Bounds on the lowest ²E₁′ and ⁴A₂′ levels of three electrons on five charges 3/4 (regular pentagon, R = 2.5 bohr)

Three electrons move in the continuum around fixed point charges: X(1), X(2), X(3), X(4) and X(5) go round a regular pentagon of side R, where R = 2.5. In atomic units Ĥ = h₁ + h₂ + h₃ + 1/r₁₂ + 1/r₁₃ + 1/r₂₃, with h = −∇²/2 − (3/4)/r_X(1) − (3/4)/r_X(2) − (3/4)/r_X(3) − (3/4)/r_X(4) − (3/4)/r_X(5). Energies omit the Coulomb energy among the centres, 5·(9/16)/2.5 + 5·(9/16)/4.045 ≈ 1.820. The point group is D5h, with X(1) at (2.13, 0, 0) and the others placed by symmetry. In each of the sectors ²E₁′ (transforming like x) and ⁴A₂′, the levels are E₀ ≤ E₁ ≤ …, with each multiplet counted once. Enclose E₀.

Bounds are rounded outwards (lower ones and ρ down, upper ones up). Percentage gaps come from the printed numbers.

The simplest bound unites the centres. With the hydrogen-like g_A = −∇²/2 − 3.75/r_A, h = (1/5)g_X(1) + (1/5)g_X(2) + (1/5)g_X(3) + (1/5)g_X(4) + (1/5)g_X(5), so dropping the repulsion and filling each g's shells gives at least −15.8203125 for doublets (1s² 2s) and −10.546875 for quartets (1s 2s 2p). The states of h below −0.332 are counted by the eigenvalues above 1 of its Birman–Schwinger kernel. Expanding that in 1425 Sturmians, with a bound on the rest, shows that eigenvalue number 29 is at most 0.97, so there are only 28: 5×a₁′ + 4×e₁′ + 3×a₂″ + 3×e₂′ + 2×e₁″ + e₂″. Gaussian orbitals |i⟩ approximate those, and e₂′ + 2×a₁′ + e₁″ + e₁′ more allow for correlation. Bounds on their residuals prove h ≥ Σ eᵢ|i⟩⟨i| − 0.332(1 − P), where P projects on all 36. These are the main ones used below, with their radius about the centre of charge and their e:

orbital | √⟨r²⟩ | e
1a₁′ | 2.13 | −1.4425
1e₁′ | 2.56 | −1.1836
1a₂″ | 2.98 | −0.8684
1e₂′ | 3.07 | −0.8542
2a₁′ | 3.7 | −0.7406
1e₁″ | 3.9 | −0.6345
2e₁′ | 5.1 | −0.5741

Without repulsion a configuration has its bare energy, the sum of its e. Bazley's projection restores part of the repulsion: by Cauchy–Schwarz, 1/r₁₂ is at least the operator that is (Q r₁₂ Q)⁻¹ on a set Q of orbital pairs and 0 elsewhere. One use of it is to split Ĥ into pairs, as half the sum of hᵢ + hⱼ + 2/rᵢⱼ. Each term is then above −2.070 (³E₁′) as a triplet and −2.182 (¹A₁′) as a singlet. That gives (3/4)(−2.070 − 2.182) ≥ −3.189 for doublets, which have on average 3/2 pairs of each kind, and (3/2)(−2.070) ≥ −3.105 for quartets, whose three pairs are all triplets. With the three projected repulsions kept together, a state with an electron outside P is only known to lie above the other two electrons' bound plus that electron's −0.332. That is a ceiling on the bounds, at −2.497 − 0.332 = −2.829 for doublets and −2.337 − 0.332 = −2.669 for quartets. With all pairs in Q, the sectors with the lowest bounds are:

sector | lowest configuration | bare | configurations | E₀ ≥
²E₁′ | (1a₁′)² 1e₁′ | −1.4425 − 1.4425 − 1.1836 = −4.0686 | 1651 | −3.044
²E₂′ | 1a₁′ (1e₁′)² | −1.4425 − 1.1836 − 1.1836 = −3.8097 | 1628 | −2.872
²A₁′ | 1a₁′ (1e₁′)² | −1.4425 − 1.1836 − 1.1836 = −3.8097 | 921 | ceiling
²A₂′ | 1a₁′ (1e₁′)² | −1.4425 − 1.1836 − 1.1836 = −3.8097 | 746 | ceiling
²A₂″ | (1a₁′)² 1a₂″ | −1.4425 − 1.4425 − 0.8684 = −3.7534 | 819 | ceiling
⁴A₂′ | 1a₁′ (1e₁′)² | −1.4425 − 1.1836 − 1.1836 = −3.8097 | 390 | −2.936
⁴E₁″ | 1a₁′ 1e₁′ 1a₂″ | −1.4425 − 1.1836 − 0.8684 = −3.4945 | 695 | ceiling
⁴E₁′ | 1a₁′ 1e₁′ 1e₂′ | −1.4425 − 1.1836 − 0.8542 = −3.4803 | 739 | ceiling
⁴E₂′ | 1a₁′ 1e₁′ 1e₂′ | −1.4425 − 1.1836 − 0.8542 = −3.4803 | 726 | ceiling
⁴A₂″ | 1a₁′ 1e₁′ 1e₁″ | −1.4425 − 1.1836 − 0.6345 = −3.2606 | 365 | ceiling

The next bare energies in ²E₁′ are (1e₁′)³ at −3.5508, 1a₁′ 1e₁′ 1e₂′ at −3.4803 and (1a₁′)² 2e₁′ at −3.4591. The next bare energies in ⁴A₂′ are 1a₁′ 1e₁′ 2e₁′ at −3.2002, 1a₁′ (1e₂′)² at −3.1509 and (1e₁′)² 2a₁′ at −3.1078. With Q limited to pairs of the lowest orbitals (33 s in all), the ceiling and the first two levels' bounds are:

orbitals | ²E₁′ ceiling | E₀ ≥ | E₁ ≥ | ⁴A₂′ ceiling | E₀ ≥ | E₁ ≥
3 | −2.847 | −3.208 | −3.152 | −2.686 | −3.152 | −2.974
4 | −2.846 | −3.208 | −3.152 | −2.686 | −3.152 | −2.974
6 | −2.845 | −3.091 | −3.087 | −2.682 | −2.953 | −2.924
9 | −2.837 | −3.079 | −3.060 | −2.676 | −2.948 | −2.918
14 | −2.836 | −3.056 | −2.917 | −2.674 | −2.946 | −2.755
20 | −2.834 | −3.054 | −2.914 | −2.673 | −2.943 | −2.753
28 | −2.833 | −3.052 | ceiling | −2.672 | −2.942 | ceiling
31 | −2.831 | −3.049 | ceiling | −2.671 | −2.939 | ceiling
36 | −2.829 | −3.044 | ceiling | −2.669 | −2.936 | ceiling

For a normalized ψ of K symmetrized correlated Gaussians, λ = ⟨Ĥ⟩ is an upper bound and r = (Ĥ − λ)ψ is the residual. If λ < ρ ≤ E₁, then (Ĥ − E₀)(Ĥ − ρ) ≥ 0, which gives Temple's E₀ ≥ λ − ‖r‖²/(ρ − λ). Even with half its kinetic energy, h is certified to stay above −1.76. So with T the electrons' kinetic energy and any s > 0, Ĥ + c ≥ (T + s)/2 for c = 5.28 + s/2. Dividing the product by Ĥ + c discounts the residual's short wavelengths, and gives the weighted bound E₀ ≥ λ − μ(ρ + c)/(ρ − λ) for a certified μ ≥ 2⟨r|(T + s)⁻¹|r⟩. Both norms are rounded up far enough to cover the rounding of λ.

²E₁′ has ρ = −2.829, s = 1 and c = 5.78:

K | λ | ‖r‖² | μ | Temple's bound | weighted bound | seconds
1 | −2.936 | 0.496 | 0.137 | −7.58 | −6.715 | 0.3
2 | −2.968 | 0.383 | 0.0807 | −5.73 | −4.682 | 0.6
4 | −2.991 | 0.320 | 0.0500 | −4.97 | −3.902 | 1.2
8 | −3.014 | 0.255 | 0.0251 | −4.40 | −3.415 | 3.2
16 | −3.022 | 0.174 | 0.0106 | −3.924 | −3.185 | 10
32 | −3.0264 | 0.118 | 0.00422 | −3.625 | −3.0895 | 36
64 | −3.0279 | 0.0638 | 0.00132 | −3.349 | −3.0475 | 140

In the last row ρ − λ = 0.1989, so the weighted bound subtracts 0.00132·2.951/0.1989 ≤ 0.0196.

⁴A₂′ has ρ = −2.669, s = 1 and c = 5.78:

K | λ | ‖r‖² | μ | Temple's bound | weighted bound | seconds
1 | −2.870 | 0.461 | 0.0962 | −5.17 | −4.359 | 0.3
2 | −2.904 | 0.346 | 0.0392 | −4.38 | −3.423 | 0.6
4 | −2.916 | 0.236 | 0.0196 | −3.872 | −3.163 | 1.3
8 | −2.9238 | 0.174 | 0.00766 | −3.607 | −3.0174 | 3.9
16 | −2.9267 | 0.0782 | 0.00241 | −3.231 | −2.9558 | 11
32 | −2.92760 | 0.0554 | 0.000646 | −3.142 | −2.93538 | 37
64 | −2.92783 | 0.0293 | 0.000163 | −3.042 | −2.92979 | 150

In the last row ρ − λ = 0.25883, so the weighted bound subtracts 0.000163·3.111/0.25883 ≤ 0.00196.

Here are the lower bounds together. In brackets is each one's gap to the best upper bound, relative to the ionization energy (the ion's ground energy, from a separate trial function, less this level's upper bound: −2.491 + 3.027 = 0.536 for ²E₁′) and the mean electron repulsion (0.823 for ⁴A₂′).

method | ²E₁′ | ⁴A₂′
united centres | −15.821 (2387%) | −10.547 (926%)
bare | −4.0686 (194%) | −3.8097 (107%)
pairs | −3.189 (30%) | −3.105 (22%)
Bazley, 36 orbitals | −3.044 (3.0%) | −2.936 (0.99%)
Temple | −3.349 (60%) | −3.042 (14%)
weighted | −3.0475 (3.7%) | −2.92979 (0.24%)
E₀ ∈ | [−3.044, −3.0279] | [−2.92979, −2.92783]

⁴A₂′ − ²E₁′ is in [0.09811, 0.11617], and the first row whose bound on ⁴A₂′ proves that order is "Bazley, 36 orbitals". Adding at most 1.821 for the centres puts ²E₁′ below −1.206, at least 0.362 below separated centres with one 1s electron on a charge 3/4, one 1s electron on another charge 3/4 and one 1s electron on another charge 3/4 (−9/32 − 9/32 − 9/32 = −0.84375), which is not the only way to break up. Adding at most 1.821 for the centres puts ⁴A₂′ below −1.106, at least 0.262 below separated centres with one 1s electron on a charge 3/4, one 1s electron on another charge 3/4 and one 1s electron on another charge 3/4. The lowest doublet is ²E₁′, as the same methods give ²E₂′ ≥ −2.872 and at least −2.829 in every other sector. The lowest quartet is ⁴A₂′, as the same methods give at least −2.669 in every other sector. The last trial functions have these means, which are not bounds (Σ runs over the electrons or their pairs, and equivalent centres are averaged):

state | kinetic energy | r₁₂ | Σ1/rᵢⱼ | Σ1/r_X(1)
²E₁′ | 1.046 | 3.84 | 0.919 | 1.332
⁴A₂′ | 1.241 | 4.07 | 0.823 | 1.331